Closed-form bounds for a C₂₂H₁₄ hydrocarbon with four hexagons and one octagon in the Hubbard model

The molecule is C₂₂H₁₄, with the SMILES C1=CC=CC2=C(C=C1)C1=CC=CC3=C1C1=C(C=CC=C21)C=C3. Its 22 carbons, numbered in that order, have one π orbital each, and the 26 bonds are 1–2–…–8, 9–10–…–20, 21–22, 1–8, 5–20, 6–9, 9–14, 13–22, 15–20 and 16–21. The Hamiltonian is H = −t Σ hᵢⱼ + U Σ nᵢ↑nᵢ↓, where hᵢⱼ = Σσ (c†ᵢσ cⱼσ + h.c.) hops along a bond. Here t = 1 and U = 3, so energies are in units of t.

We bracket E₀, the lowest energy of this finite lattice model with 22 π electrons, from the bond graph and its spectrum. Working figures are rounded, while bounds come from interval arithmetic.

Bounds are rounded outwards (lower ones down, upper ones up), and working figures to the nearest. Gaps and percentages come from the printed bounds.

The graph is bipartite, with the 11 atoms 1, 3, 5, 7, 9, 11, 13, 15, 17, 19 and 21 on one sublattice and 11 on the other, so by Lieb's theorem the ground state has spin 0. Its adjacency matrix A has no zero eigenvalues, and the eigenvalues are ±x, where y = x² solves y¹¹ − 26y¹⁰ + 287y⁹ − … − 1 = 0. So x = 2.5887, 2.0922, 2.0188, 1.6995, 1.4935, 1.3657, 1.1835, 1.1727, 0.8639, 0.5815 and 0.0378. Dropping the repulsion gives E₀ ≥ −2Σx ≥ −30.196.

At half filling the repulsion equals 1.5Σ(nᵢ − 1)². Shared equally among each atom's bonds, it leaves 26 dimers, whose lowest states are singlets at w/2 − √(w²/4 + 4), with w the mean of 3/degree over the two ends.

degrees | bonds | w | energy ≥
2 and 2 | 10 | 3/2 | −1.3861
2 and 3 | 8 | 5/4 | −1.4704
3 and 3 | 8 | 1 | −1.5616

These add up to −38.1170, worse than dropping the repulsion. Give each atom all of its repulsion and half of each hop. Its d neighbours act as one orbital with hopping √d/2, so that star's lowest energy is 0.75 − √(0.5625 + d). With 14 of degree 2 and eight of degree 3, E₀ ≥ −14×0.8508 − 8×1.1375 = −21.0112.

Langer and Mattis's bound splits H − 16.5 by spin, into two copies of Tσ + 0.75Σsᵢ(nᵢσ − ½), where Tσ is one spin's hopping and sᵢ = 2nᵢ,−σ − 1 = ±1 is conserved. With s the diagonal matrix of those signs, each is at least −½tr√(A² + 0.5625 − 0.75(As + sA)). Changing sign on one sublattice reverses only the last term, so by concavity it can be dropped:
E₀ ≥ 16.5 − tr√(A² + 0.5625) ≈ 16.5 − 2(2.6952 + 2.2226 + 2.1536 + 1.8576 + 1.6712 + 1.5581 + 1.4011 + 1.3920 + 1.1440 + 0.9490 + 0.7510) = −19.0908, and the certified bound is E₀ ≥ −19.091.

For upper bounds, let the two spins fill the negative levels of −A with opposite staggered potentials ±Δ. At Δ = 0.9, with ω = √(x² + Δ²), each eigenvalue ±x contributes −x²/ω to the hopping energy and Δ/ω to the total staggered moment.

x | eigenvalues | ω | x²/ω | Δ/ω
2.5887 | 2 | 2.7407 | 2.4451 | 0.3284
2.0922 | 2 | 2.2776 | 1.9219 | 0.3952
2.0188 | 2 | 2.2103 | 1.8439 | 0.4072
1.6995 | 2 | 1.9231 | 1.5019 | 0.4680
1.4935 | 2 | 1.7437 | 1.2792 | 0.5161
1.3657 | 2 | 1.6356 | 1.1403 | 0.5503
1.1835 | 2 | 1.4868 | 0.9421 | 0.6053
1.1727 | 2 | 1.4783 | 0.9303 | 0.6088
0.8639 | 2 | 1.2475 | 0.5983 | 0.7214
0.5815 | 2 | 1.0715 | 0.3156 | 0.8399
0.0378 | 2 | 0.9008 | 0.0016 | 0.9991

The hopping energy is −25.8404, and the moment per atom is m = 0.58543. Each atom's double occupancy is (1 − mᵢ²)/4, and uneven moments only lower the total, so this spin-density wave's repulsion is at most 16.5(1 − m²) ≈ 10.8450, and E₀ ≤ −14.995. A self-consistent unrestricted determinant reaches −15.042, with |n↑ − n↓| = 0.65 (4, 7), 0.64 (1, 2), 0.63 (3, 8), 0.60 (12, 17), 0.59 (10, 19, 21, 22), 0.56 (11, 18), 0.52 (5, 6), 0.48 (9, 20) and 0.46 (13, 14, 15, 16) on the atoms in brackets.

The free determinant Φ can also be mixed with Σ(nᵢ↑ − ½)(nᵢ↓ − ½)Φ. Φ's bond orders pᵢⱼ = (sign A)ᵢⱼ are 0.822 (1–2), 0.405 (1–8), 0.837 (3–4), 0.356 (4–5), 0.655 (5–6), 0.504 (5–20), 0.586 (9–10), 0.505 (9–14), 0.676 (10–11), 0.660 (11–12), 0.595 (12–13), 0.523 (13–14), 0.503 (13–22), 0.545 (14–15) and 0.777 (21–22) up to symmetry. Before rounding, they have Σp⁴ = 4.072 over all pairs and Σp³ = 5.933 over bonds. By Wick's theorem the new state has norm² v = (22 + 2×4.072)/16 = 1.884, and lies (30.196 + 2×5.933)/(4v) = 5.581 above Φ. This two-state mixture has about −13.696 + 2.7905 − √(2.7905² + 9v), and gives E₀ ≤ −15.879.

A product of singlets puts the six-electron ground state on the hexagons {9, 10, 11, 12, 13, 14} and {15, 16, 17, 18, 19, 20} (at most −4.4333 each) and the two-electron one on 1–8, 2–3, 4–5, 6–7 and 21–22 (1.5 − √6.25 = −1.0000 each). The other nine bonds average to zero, so E₀ ≤ −13.866.

With the two-state mixture, −19.091 ≤ E₀ ≤ −15.879, a gap of 20% of that state's binding energy from separate atoms. The ground state is also a trial state at any other U′, with energy E₀ + (U′ − 3)D, where D = Σ⟨nᵢ↑nᵢ↓⟩. Langer and Mattis's bound is −27.755 at U′ = 0.5 and −10.909 at U′ = 8, so (−10.909 + 15.879)/5 ≤ D ≤ (−15.879 + 27.755)/2.5. The mean double occupancy D/22 therefore lies between 0.045 and 0.216.